First hole band in a continuum model of MoTe₂/WSe₂ at 2°

Take a moiré period of 4.5 nm and a mass of 0.6 mₑ, rounded so that a wave p = (h, j), in reciprocal vectors 60° apart, costs 165|p|² = 165(h² + hj + j²) meV. Summing over g = (1, 0), (−1, 1), (0, −1), and with illustrative couplings, one valley's holes see −30 Σ cos(g·r + 140°). K is (1/3, 1/3). With bands E₁(k) ≤ E₂(k) ≤ …, bound the first one's width W and the gap Δ = min E₂ − max E₁.

Bounds not marked as approximate are rounded outwards (lower ones down, upper ones up), scaled squared distances up and margins down. Percentages and bounds on W and Δ come from the printed numbers.

The potential is at least −84.6, so H ≥ 165|p|² − 84.6. Using that on the waves beyond a cutoff, in the Schur complement, gives a lower matrix to set against Ritz's. At Γ and ±K, combine each wave with its turns by 120°, which takes (1, 0) to (−1, 1), and by 240°, weighted by 1, ωᵐ and ω²ᵐ, with ω = exp(2πi/3). H conserves this rotation index m, and the waves with |p|² ≤ 1/3 give these small matrices:

k | m | diagonal entry | lowest level ≤ | with more waves
Γ | 0 | 0 | 0 | [−8.9, −8.8]
Γ | 1 | – | – | [147.8, 147.9]
Γ | 2 | – | – | [147.8, 147.9]
K | 0 | 55 − 30 cos 140° ≈ 77.98 | 78.0 | [72.9, 73.0]
K | 1 | 55 − 30 cos 260° ≈ 60.21 | 60.3 | [58.5, 58.6]
K | 2 | 55 − 30 cos 20° ≈ 26.81 | 26.9 | [21.2, 21.3]

Time reversal gives −K the levels of K, with m = 1 and 2 exchanged. In the whole zone |k| ≤ 1/√3, and one lower matrix serves for all levels below 141 if the omitted waves lie higher:

waves | omitted waves at least | upper − lower for E₁ and E₂ at the corners
13 | 165(√4 − 1/√3)² − 84.6 ≈ 249 | up to about 2.6
19 | 165(√7 − 1/√3)² − 84.6 ≈ 621 | up to about 0.015

The symmetry k → −k, the rotations and a mirror with complex conjugation leave 1/12 of the zone, a triangle with corners Γ = (0, 0), M = (1/2, 0) and K = (1/3, 1/3). Cut it into cells, and let μ ≤ E₁ be the lower matrix's least eigenvalue. For any point c, μ − 165|k − c|² is concave in k, so its least value at the corners bounds the whole cell. With rounded entries, four triangles give E₁ ≥ −9.0:

corners | μ there | c | 165 × squared distance to c | least difference
Γ, (1/4, 0), (1/12, 1/12) | −8.9, 0.0, −5.9 | (0.02, 0) | 0.1, 8.8, 2.7 | −9.0
(1/12, 1/12), (1/4, 0), (1/6, 1/6) | −5.9, 0.0, 2.8 | (1/12, 1/12) | 0, 3.5, 3.5 | −5.9
(1/6, 1/6), M, K | 2.8, 16.2, 21.1 | (0.17, 0.16) | 0.1, 13.5, 14.1 | 2.7
(1/4, 0), M, (1/6, 1/6) | 0.0, 16.2, 2.8 | (0.24, 0.02) | 0.1, 10.4, 2.7 | −0.1

From above, freeze each cell's lowest state at its centre. Its energy is convex in k, so the corners prove E₁ ≤ 27.7:

corners | frozen state's energy there
Γ, M, (1/6, 1/6) | −6.5, 27.4, 3.2
(1/6, 1/6), (1/3, 1/12), (1/4, 1/4) | 3.6, 10.9, 15.9
(1/4, 1/4), (1/3, 1/12), K | 15.4, 12.9, 27.7
(1/3, 1/12), M, K | 13.9, 18.4, 27.5

E₂ is bounded from below like E₁, after adding to the lower matrix a large multiple of the projector on the centre's lowest state, which has rank one. Conversely, E₁ ≤ −8.820 at Γ, E₁ ≥ 21.203 at K and E₂ ≤ 51.480 at M, so Δ ≤ 30.277 and W ≥ 30.023. The slack is the distance to that, as a share of it. Now bisect the worst cell repeatedly, each half keeping its parent's bound if that is better. Here the corner values and distances aren't rounded.

triangles, at most | min E₁ ≥ | max E₁ ≤ | min E₂ ≥ | W ≤ | slack | time
4 | −8.9 | 27.7 | 45.4 | 36.6 | 22% | 77 ms
16 | −8.88 | 21.68 | 51.38 | 30.56 | 1.8% | 0.3 s
64 | −8.873 | 21.214 | 51.471 | 30.087 | 0.21% | 1.0 s

So 30.023 ≤ W ≤ 30.087 and 30.257 ≤ Δ ≤ 30.277 meV. The band is isolated, with Δ/W ≥ 1.0, and has m = 0, 2 and 1 at Γ, K and −K.

As the amplitude varies from its 30 meV, these are the lowest state's m and the least margin by which it lies below the next:

amplitude | Γ | K | −K
2 | 0, by 163 | 2, by 2.2 | 1, by 2.2
6 | 0, by 159 | 2, by 6.8 | 1, by 6.8
20 | 0, by 150 | 2, by 24 | 1, by 24
60 | 0, by 161 | 2, by 79 | 1, by 79